100 bosons in a tilted double well with attraction: bounds from sums of squares

100 bosons share two modes, with hopping 50, energy offset 50 and on-site interaction U = −1. S_z is half the population difference, and a constant is dropped. On the 101 states of S = 50, with [S_x, S_y] = iS_z,
H = −S_z² − 100 S_x + 50 S_z.
Bound the lowest eigenvalue E.

Bounds are rounded outwards (lower ones down, upper ones up). Gaps and percentages come from the printed numbers, unless stated otherwise.

A coherent state along the unit vector n has ⟨S_x²⟩ = 2475 n_x² + 25, so ⟨H⟩ = −2475 n_z² − 5000 n_x + 2500 n_z − 25. At n = (0.616, 0, −√0.620544), E ≤ −6610.211. At the unrounded minimum the curvatures of ⟨H⟩/S are 124.930 and 162.446, so harmonic fluctuations would lower its −6610.2126 by (√162.446 − √124.930)²/4, to −6610.8274 (uncertified). With m the projection on the unrounded best n, the states m = 49 and 48 lie 144 and 287 above m = 50, and |⟨50|H|48⟩| ≈ 13.3. Mixing m ≥ 48 gives E ≤ −6610.8322, m ≥ 46 gives E ≤ −6610.8380 and m ≥ 42 gives E ≤ −6610.8381.

Berezin–Lieb. H is an integral over coherent-state projectors, which resolve the identity, of a function found by S_x → 51 n_x and S_x² → 51·51.5 n_x² − 25.5. So E is at least that function's minimum on the sphere. The function is −2626.5 n_z² − 5100 n_x + 2550 n_z + 25.5. Adding 4228.665 (n² − 1) and completing squares, E ≥ 25.5 − 4228.665 − 2550²/4228.665 − 1275²/1602.165 ≥ −6755.528.

Real squares. Adding 1.624 times the Casimir S_x² + S_y² + S_z² = 2550 gives H + 4141.2 = 1.624 S_x² + 1.624 S_y² + 0.624 S_z² − 100 S_x + 50 S_z. Completing each square, E ≥ −4141.2 − 50²/1.624 − 25²/0.624 ≥ −6682.212. Equality would need the sharp values S_x ≈ 30.8, S_y = 0 and S_z ≈ −40.1, against ΔS_x ΔS_y ≥ |⟨S_z⟩|/2 ≈ 20.05.

Complex squares are positive too, and bring in the commutators:
A = 1.6163 S_x − 1.4554 iS_y − 49.78295, A†A = 2.61242569 S_x² + 2.11818916 S_y² − 160.92836417 S_x + 2.35236302 S_z + 2478.3421107025,
B = 0.6163 S_z − 0.4341 iS_y + 24.2723, B†B = 0.18844281 S_y² + 0.37982569 S_z² − 0.26753583 S_x + 29.91803698 S_z + 589.14454729.
With 1.6163 times the Casimir,
H + 4121.565 = 1.6163 S_x² + 1.6163 S_y² + 0.6163 S_z² − 100 S_x + 50 S_z = A†A/1.6163 + B†B/0.6163 + r S_y² − 49.78295²/1.6163 − 24.2723²/0.6163,
where r = 1.6163 − 1.4554²/1.6163 − 0.4341²/0.6163 ≈ 1.8×10⁻⁵ > 0. So E ≥ −4121.565 − 49.78295²/1.6163 − 24.2723²/0.6163 ≥ −6610.8459.

Diagonalization gives E ≤ −6610.838145, which is about 0.626 below the best coherent state's −6610.2126. Gaps are shares of that 0.626. The ground state's unrounded moments give ⟨A†A/1.6163⟩ ≈ 0.0015, ⟨B†B/0.6163⟩ ≈ 0.0058 and ⟨r S_y²⟩ ≈ 0.00039. The harmonic estimate is too high by 1.7%. The best sums of squares of polynomials of degree d in the spin give these bounds, beside the (uncertified) moments of their dual solutions. Each row has its own certificate, which isn't printed, so d = 1 can beat the rounded squares above.
d | operators | E ≥ | gap | ⟨S_x²⟩ | ⟨S_y²⟩ | ⟨S_z²⟩ | ⟨S_x⟩ | ⟨S_z⟩ | time
1 | 4 | −6610.845425 | 1.2% | 966.37 | 21.87 | 1561.76 | 30.80 | −39.38 | 20 ms
2 | 9 | −6610.838146 | 0.00016% | 966.32 | 21.90 | 1561.78 | 30.80 | −39.38 | 60 ms
exact | – | −6610.838146 | – | 966.32 | 21.90 | 1561.78 | 30.80 | −39.38 | –

For other spins, with the linear terms multiplied by S/50, the energy, that scale and each method's gap are below. The row S = 50 uses the figures above, and the others unrounded ones.
S | E ≤ | scale | Berezin–Lieb | real squares | d = 1 | d = 2
25/2 | −415.108 | 0.167 | 21985% | 10551% | 4.8% | ≤0.01%
25 | −1655.253 | 0.320 | 22740% | 11115% | 2.4% | ≤0.01%
50 | −6610.838 | 0.626 | 23113% | 11402% | 1.2% | 0.00016%
100 | −26423.187 | 1.24 | 23329% | 11562% | 0.58% | ≤0.01%